Critical couplings of the finite-range well (1 − r)³/r in two dimensions, from Birman–Schwinger traces

In the continuum in two dimensions, H = −∇² − g v(r) (ħ = 1, mass ½), with v(r) = (1 − r)³/r for r < 1 and v = 0 beyond. Bound states with |m| = 1 appear at couplings g₁ < g₂ < …. Bound the first two from the sums Tₙ = Σⱼ gⱼ⁻ⁿ, then repeat for |m| = 2 and for |m| = 3.

Bounds are rounded outwards (lower ones down, upper ones up). Percentages come from the printed numbers.

At zero energy the radial function is r f, with f″ + 3f′/r = −g v f and f(0) = 1. It joins 1/r at r = 1 when the Jost function D(g) = f(1) + f′(1)/2 vanishes. In f = Σ(−g)ⁿfₙ, with f₀ = 1, the step from v fₙ to fₙ₊₁ turns r^p into r^(p+2)/((p + 2)(p + 4)). With D = Σ(−g)ⁿdₙ, so that dₙ₊₁ = ∫₀¹ r v fₙ dr/2:

v f₀ = 1/r − 3 + 3r − r²
f₁ = r/3 − 3r²/8 + r³/5 − r⁴/24
d₁ = 1/2 − 3/4 + 1/2 − 1/8 = 1/8 = 0.125
v f₁ = 1/3 − 11r/8 + 93r²/40 − 21r³/10 + 11r⁴/10 − 13r⁵/40 + r⁶/24
f₂ = r²/24 − 11r³/120 + 31r⁴/320 − 3r⁵/50 + 11r⁶/480 − 13r⁷/2520 + r⁸/1920
d₂ = 1/12 − 11/48 + 93/320 − 21/100 + 11/120 − 13/560 + 1/384 = 131/22400 ≈ 0.005848214
v f₂ = r/24 − 13r²/60 + 159r³/320 − 3203r⁴/4800 + 2809r⁵/4800 − 35359r⁶/100800 + 9727r⁷/67200 − 179r⁸/4480 + 271r⁹/40320 − r¹⁰/1920
f₃ = r³/360 − 13r⁴/1440 + 159r⁵/11200 − 3203r⁶/230400 + 2809r⁷/302400 − 35359r⁸/8064000 + 9727r⁹/6652800 − 179r¹⁰/537600 + 271r¹¹/5765760 − r¹²/322560
d₃ = 1931/13305600 ≈ 0.0001451269
d₄ ≈ 2.237835×10⁻⁶, d₅ ≈ 2.353629×10⁻⁸, d₆ ≈ 1.796539×10⁻¹⁰

Decimals are shown rounded, and later steps use unrounded values. D is the determinant Π(1 − g/gⱼ) of a positive kernel, so T₁ = d₁, T₂ = d₁T₁ − 2d₂, and so on by Newton's identities:

T₂ = 1/64 − 131/11200 = 11/2800 ≈ 0.003928571
T₃ = 11/22400 − 131/179200 + 1931/4435200 = 3467/17740800 ≈ 0.0001954252
T₄ ≈ 0.00002442815 − 0.00002297513 + 0.00001814086 − 8.951341×10⁻⁶ ≈ 0.00001064254
T₅ ≈ 5.955227×10⁻⁷, T₆ ≈ 3.363452×10⁻⁸

Positivity means Tₙ^(−1/n) < g₁ < Tₙ₋₁/Tₙ. By Bonferroni's inequalities, the first zero of D cut off at order n is a lower bound for odd n and an upper one for even n. A validated node count gives 17.61051 < g₁ < 17.61052, and brackets give each printed bound's relative error, from the middle of that interval.

n | Tₙ^(−1/n) | Tₙ₋₁/Tₙ | zero at order n
1 | 8.0 (55%) | none | 8.0 (55%)
2 | 15.9 (9.7%) | 31.9 (81%) | none
3 | 17.23 (2.2%) | 20.2 (15%) | 13.9 (21%)
4 | 17.50 (0.63%) | 18.37 (4.3%) | none
5 | 17.580 (0.17%) | 17.88 (1.5%) | 17.32 (1.6%)
6 | 17.6009 (0.055%) | 17.706 (0.54%) | 17.646 (0.20%)

Four traces also define a 2×2 Ritz problem, (T₁ − gT₂)(T₃ − gT₄) = (T₂ − gT₃)², or g² − 155.4519g + 2485.369 = 0. Its roots G₁ ≈ 18.094 and G₂ ≈ 137.36 give g₁ ≤ 18.10, 1.6 times closer than T₃/T₄, and g₂ ≤ 137.4. Taking G₂⁻⁴ ≈ 2.81×10⁻⁹ out of T₄ raises that trace's bound from 17.5080 to g₁ ≥ 17.5092, which removes 1.2% of its error. Taking G₁⁻² ≈ 0.0030544 out of T₂ gives g₂ ≥ 33.8, which is 26% below the node count's g₂ ≈ 45.869.

For |m| = 2, the divisor is (p + 2)(p + 6) and D = f(1) + f′(1)/4:
v f₀ = 1/r − 3 + 3r − r²
f₁ = r/5 − r²/4 + r³/7 − r⁴/32
d₁ = 1/4 − 3/8 + 1/4 − 1/16 = 1/16 = 0.0625
v f₁ = 1/5 − 17r/20 + 209r²/140 − 1579r³/1120 + 173r⁴/224 − 53r⁵/224 + r⁶/32
f₂ = r²/60 − 17r³/420 + 209r⁴/4480 − 1579r⁵/50400 + 173r⁶/13440 − 53r⁷/17248 + r⁸/3072
d₂ = 1/40 − 17/240 + 209/2240 − 1579/22400 + 173/5376 − 53/6272 + 1/1024 = 6343/3763200 ≈ 0.001685534
d₃ ≈ 0.00002656864, d₄ ≈ 2.790482×10⁻⁷
T₂ = 1/256 − 6343/1881600 = 1007/1881600 ≈ 0.0005351828
T₃ = 1007/30105600 − 6343/60211200 + 5226317/65569996800 = 18287/2341785600 ≈ 7.808998×10⁻⁶
T₄ ≈ 4.880624×10⁻⁷ − 9.020686×10⁻⁷ + 1.6605400×10⁻⁶ − 1.1161929×10⁻⁶ ≈ 1.303409×10⁻⁷
Then g² − 452.0490g + 22977.19 = 0, so 52.6 ≤ g₁ ≤ 58.4 and, from T₃, 71.1 ≤ g₂ ≤ 394.

For |m| = 3, the divisor is (p + 2)(p + 8) and D = f(1) + f′(1)/6:
v f₀ = 1/r − 3 + 3r − r²
f₁ = r/7 − 3r²/16 + r³/9 − r⁴/40
d₁ = 1/6 − 1/4 + 1/6 − 1/24 = 1/24 ≈ 0.04166667
v f₁ = 1/7 − 69r/112 + 1111r²/1008 − 1787r³/1680 + 143r⁴/240 − 67r⁵/360 + r⁶/40
f₂ = r²/112 − 23r³/1008 + 1111r⁴/40320 − 1787r⁵/92400 + 143r⁶/17280 − 67r⁷/32760 + r⁸/4480
d₂ = 1/84 − 23/672 + 1111/24192 − 1787/50400 + 143/8640 − 67/15120 + 1/1920 = 17/21600 ≈ 0.0007870370
d₃ = 56333/6227020800, d₄ ≈ 7.162531×10⁻⁸
T₂ = 1/576 − 17/10800 = 7/43200 ≈ 0.0001620370
T₃ = 7/1036800 − 17/518400 + 56333/2075673600 = 2279/2075673600 ≈ 1.097957×10⁻⁶
T₄ ≈ 4.57482011×10⁻⁸ − 1.275291495×10⁻⁷ + 3.769392152×10⁻⁷ − 2.865012558×10⁻⁷ ≈ 8.657011×10⁻⁹
Then g² − 926.7513g + 98821.16 = 0, so 103.6 ≤ g₁ ≤ 123 and, from T₄, 123 ≤ g₂ ≤ 804.

In these two cases node counts give g₁ ≈ 54.033 and 109.30, and g₂ ≈ 98.085 and 168.99, so g₂/g₁ goes from 2.60 to 1.82 and 1.55. Bargmann's 1/T₁ now falls short of g₁ by 70% and 78%, and T₂^(−1/2) by 20% and 28%. These intervals don't order the second |m| = 1 level and the first |m| = 3 level, which the node count puts at g ≈ 45.869 and 109.30.